Seven quantum particles joined as a network of 15 bonds: bounds from springs

Seven distinguishable particles of mass 1 move in the two-dimensional continuum at zero total momentum. They are bonded along 12, 13, 14, 15, 16, 17, 23, 24, 25, 26, 27, 45, 46, 47, 67, and H = Σpᵢ²/2mᵢ + Σ_bonds v(r), with ħ = 1. Bound the ground-state energy E for v = ln r and v = r⁴.

Bounds are rounded outwards (lower ones down, upper ones up), and the constants in their formulas in the safe direction. Percentages come from the printed numbers.

If the kinetic energy is at least Σap², with each p conjugate to its bond, then E is at least the sum of the lowest levels e(a) of ap² + v. The naive split divides each particle's 1/2m equally among its bonds. Any springs kr²/2 on the bonds give a split that wastes nothing: if their ground state has ⟨r²⟩ = D on a bond, then a = kD²/2 and p = Σₗ⟨rₗ·r⟩pₗ/⟨r²⟩ (optimized Hall–Post). In the tables D, a and e are rounded down in turn, and sums count each bond of a row. For k = 1 the normal modes' z = ω² solve (z − 2)(z − 3)(z − 5)(z − 6)(z − 7)² = 0, and are 2, 3, 5, 6, 7, 7, so Σω = ΣD ≈ 13.12.
bonds | naive a | D | a
12 | 1/12 + 1/12 = 1/6 | 0.75592 | 0.28570
13, 23 | 1/12 + 1/4 = 1/3 | 1.01924 | 0.51942
14, 24 | 1/12 + 1/10 = 11/60 | 0.79509 | 0.31608
15, 25 | 1/12 + 1/6 = 1/4 | 0.90783 | 0.41207
16, 17, 26, 27 | 1/12 + 1/8 = 5/24 | 0.84276 | 0.35512
45 | 1/10 + 1/6 = 4/15 | 0.92923 | 0.43173
46, 47 | 1/10 + 1/8 = 9/40 | 0.86416 | 0.37338
67 | 1/8 + 1/8 = 1/4 | 0.89442 | 0.39999

For v = ln r, scaling gives e(a) ≥ 0.526508 + (ln a)/2. The best springs obey k ∝ 1/D, solved by iteration (0.06 s) and rounded.
bond | naive e | e at k = 1 | tuned k | D | a | e
12 | −0.3694 | −0.0999 | 1 | 0.80321 | 0.32257 | −0.0393
13 (×2) | −0.0228 | 0.1989 | 0.66 | 1.21732 | 0.48901 | 0.1688
14 (×2) | −0.3218 | −0.0494 | 0.96 | 0.83974 | 0.33847 | −0.0152
15 (×2) | −0.1667 | 0.0832 | 0.8 | 1.00252 | 0.40201 | 0.0708
16 (×4) | −0.2578 | 0.0088 | 0.89 | 0.89832 | 0.35910 | 0.0144
45 | −0.1344 | 0.1065 | 0.78 | 1.02581 | 0.41039 | 0.0811
46 (×2) | −0.2194 | 0.0339 | 0.87 | 0.92103 | 0.36900 | 0.0280
67 | −0.1667 | 0.0683 | 0.84 | 0.96113 | 0.38798 | 0.0531
Summing over bonds gives E ≥ −3.1631 (naive), 0.6433 (k = 1) and 0.6573 (tuned k). Parabolas α + 1.55 kr²/2 that touch v lie above it, so envelope theory gives Σα + Σω ≤ −9.5236 + 12.0346 × √1.55, and E ≤ 5.4594. A Gaussian with variances sD has ⟨H⟩ ≤ 3.0087/s + 7.5 ln s + 0.48068, so E ≤ 1.1303 at s = 0.401. Write it as exp(−ρ²/4s). Any function of this hyperradius ρ sees at most −1.0029∇² + 15 ln ρ − 17.513 in 12 dimensions, the operator that reproduces those terms, so E ≤ 1.0291.
Thus 0.6573 ≤ E ≤ 1.0291. Relative to ⟨T⟩ = 7.5, the three splits fall short by 56%, 5.1% and 5.0%, and the envelope misses by 59%. Tuning the springs closes 4% of the gap left at k = 1.

For v = r⁴, scaling gives e(a) ≥ 2.34482 a^(2/3). The best springs obey k ∝ D, solved by iteration (0.05 s) and rounded.
bond | naive e | e at k = 1 | tuned k | D | a | e
12 | 0.710 | 1.01714 | 0.78 | 0.81311 | 0.25784 | 0.94989
13 (×2) | 1.127 | 1.51514 | 1 | 1.03556 | 0.53619 | 1.54758
14 (×2) | 0.756 | 1.08802 | 0.83 | 0.85433 | 0.30290 | 1.05756
15 (×2) | 0.930 | 1.29844 | 0.92 | 0.95328 | 0.41802 | 1.31091
16 (×4) | 0.824 | 1.17587 | 0.87 | 0.90060 | 0.35281 | 1.17076
45 | 0.971 | 1.33942 | 0.94 | 0.97332 | 0.44525 | 1.36724
46 (×2) | 0.867 | 1.21584 | 0.89 | 0.92075 | 0.37726 | 1.22424
67 | 0.930 | 1.27294 | 0.91 | 0.94809 | 0.40898 | 1.29194
Summing over bonds gives E ≥ 13.267 (naive), 18.56786 (k = 1) and 18.57269 (tuned k). Parabolas α + 2.58 kr²/2 that touch v lie below it, so envelope theory gives Σα + Σω ≥ −4.994 + 12.428 × √2.58, and E ≥ 14.968. A Gaussian with variances sD has ⟨H⟩ ≤ 3.1071/s + 102.96 s², so E ≤ 18.861 at s = 0.247. Functions of its hyperradius see at most −1.0357∇² + 0.61286 ρ⁴ in 12 dimensions, so E ≤ 18.773.
Thus 18.57269 ≤ E ≤ 18.773. Relative to the best upper bound, the three splits fall short by 29%, 1.1% and 1.1%, and the envelope misses by 20%. Tuning the springs closes 2% of the gap left at k = 1.